A quantum dot of ten unit cubes in two layers

Layer 1:
A · · ·
B C D E
F G · ·

Layer 2:
· · · ·
H · · ·
I J · ·

Layers are stacked along z, with x to the right and y up the page. Bound the lowest eigenvalue λ of the continuum −∇² in the union of A to J, with ψ = 0 on its surface. How much does λ rise when one cube is removed?

Bounds, including those on each rise, are rounded outwards (lower ones down, upper ones up). Gaps and rises come from the printed bounds.

Enlarging the dot lowers λ, so the enclosing 4×3×2 box gives λ ≥ π²(1/16 + 1/9 + 1/4) ≥ 4.180. The ball of the same volume 10, with a radius just under 1.3366, lies lower too (Faber–Krahn), so λ ≥ π²/1.3366² ≥ 5.524. Along a wall-to-wall chord of length ℓ, the kinetic energy is at least π²/ℓ² per unit probability. Summed over the axis-parallel chords through a point, 1/ℓ² is 1/16 + 1/9 + 1/4 = 61/144 in B; 1/9 + 1/4 + 1/4 = 11/18 in F; 1/4 + 1/4 + 1/4 = 3/4 in G and I; 1/16 + 1/4 + 1 = 21/16 in C; 1/4 + 1/4 + 1 = 3/2 in H and J; 1/16 + 1 + 1 = 33/16 in D and E; and no less in A. So λ ≥ 61π²/144 ≥ 4.180.

A plane section, which costs at least its own lowest level (certified separately), can replace two of the chords. Each cube then pays for its section and for the chord normal to it.

normal | sections and their lower bounds | a cheapest cube | λ ≥
x | ABFHI 4.69; CGJ 9.58; D, E 19.73 | B: 4.69 + π²/16 | 5.30
y | FGIJ 4.93; BCDEH 9.31; A 19.73 | F: 4.93 + π²/9 | 6.02
z | ABCDEFG 4.47; HIJ 9.58 | B: 4.47 + π²/4 | 6.93

The inscribed 2×2×1 box BCFG gives λ ≤ 3π²/2 ≤ 14.81. A better trial state mixes the normalized ground states of four boxes, each extended by zero: u₁ on BCFG (2×2×1, level 14.81), u₂ on BFHI (1×2×2, level 14.81), u₃ on FGIJ (2×1×2, level 14.81) and u₄ on ABF (1×3×1, level 20.84). Where they overlap, (∫uᵢuⱼ, ∫∇uᵢ·∇uⱼ) is (0.360, 2.67) for u₁u₂, u₁u₃ and u₂u₃; (0.487, 6.53) for u₁u₄ and u₂u₄; (0.130, 0.778) for u₃u₄. These are rounded to the safe side, and ψ = 10u₁ + 10u₂ + 10u₃ − u₄ has ∫ψ² ≥ 494.92 and ∫|∇ψ|² ≤ 5789.08, so λ ≤ 11.70.

Hersch's method gives each shared face its own number p, and adds p∫ψ² over that face to the energy on one side and −p∫ψ² on the other, which changes nothing in total. Each cube then separates into intervals with these Robin coefficients at their ends (∞ at walls), and λ is at least the lowest cube's level. The table gives each interval's two coefficients and its ground state, with rounded constants and coordinates measured within the cube, and adds up the exact levels, each rounded down.

cube | x ends: ground state | y | z | level ≥
A | (∞, ∞): sin(πx) | (−3.2, ∞): sinh(3.19(1−y)) | (∞, ∞): sin(πz) | 9.86 − 10.18 + 9.86 = 9.54
B | (∞, 1.1): sin(2.06x) | (−0.3, 3.2): sin(0.977(1−y) + 0.30) | (∞, 1.2): sin(2.09z) | 4.24 + 0.95 + 4.37 = 9.56
C | (−1.1, 3.1): sinh(0.930(1−x) + 0.31) | (−0.8, ∞): sin(0.759(1−y)) | (∞, ∞): sin(πz) | −0.87 + 0.57 + 9.86 = 9.56
D | (−3.1, 3.2): sinh(3.10(1−x) + 2.1) | (∞, ∞): sin(πy) | (∞, ∞): sin(πz) | −9.61 + 9.86 + 9.86 = 10.11
E | (−3.2, ∞): sinh(3.19(1−x)) | (∞, ∞): sin(πy) | (∞, ∞): sin(πz) | −10.18 + 9.86 + 9.86 = 9.54
F | (∞, 0.4): sin(1.79x) | (∞, 0.3): sin(1.74y) | (∞, 0.5): sin(1.84z) | 3.20 + 3.03 + 3.37 = 9.60
G | (−0.4, ∞): sin(1.26(1−x)) | (∞, 0.8): sin(1.96y) | (∞, 1): sin(2.03z) | 1.59 + 3.83 + 4.11 = 9.53
H | (∞, ∞): sin(πx) | (−0.9, ∞): sin(0.542(1−y)) | (−1.2, ∞): sinh(0.790(1−z)) | 9.86 + 0.29 − 0.63 = 9.52
I | (∞, 1.1): sin(2.06x) | (∞, 0.9): sin(1.99y) | (−0.5, ∞): sin(1.17(1−z)) | 4.24 + 3.97 + 1.35 = 9.56
J | (−1.1, ∞): sinh(0.553(1−x)) | (∞, ∞): sin(πy) | (−1, ∞): (1−z) | −0.31 + 9.86 = 9.55

Hence λ ≥ 9.52, set by H, which beats the planes' 6.93. Subdividing tightens this. Each row below uses the optimal p on its grid for the lower bound, and Rayleigh–Ritz with piecewise triquadratic functions for the upper one. Graded parts grow as 1:3:5 from both ends.

parts per side | numbers p | functions | lower | upper | gap/upper | time
1 | 12 | 25 | 9.58 | 10.79 | 11% | 10 ms
2 equal | 168 | 387 | 9.82 | 10.54 | 6.8% | 40 ms
4 equal | 1632 | 4039 | 10.10 | 10.46 | 3.4% | 0.3 s
4 graded | 1632 | 4039 | 10.19 | 10.43 | 2.3% | 0.4 s
6 graded | 5832 | 14795 | 10.29 | 10.42 | 1.2% | 2.7 s

Removing a cube can only raise λ. The same method encloses the new level, here for seven of the cubes, favouring the well-occupied ones, beside the (uncertified) probability that each held before. Rises are measured from [10.29, 10.42].

removed | probability | lower | upper | rise
A | 0.3% | 10.30 | 10.53 | at most 2.4%
B, which cuts off A | 20% | 13.25 | 13.53 | 27% to 32%
E | <0.1% | 10.19 | 10.43 | at most 1.4%
F | 28% | 15.49 | 16.02 | 48% to 56%
G | 16% | 12.93 | 13.22 | 24% to 29%
H | 6.5% | 11.81 | 12.02 | 13% to 17%
I | 16% | 12.80 | 13.10 | 22% to 28%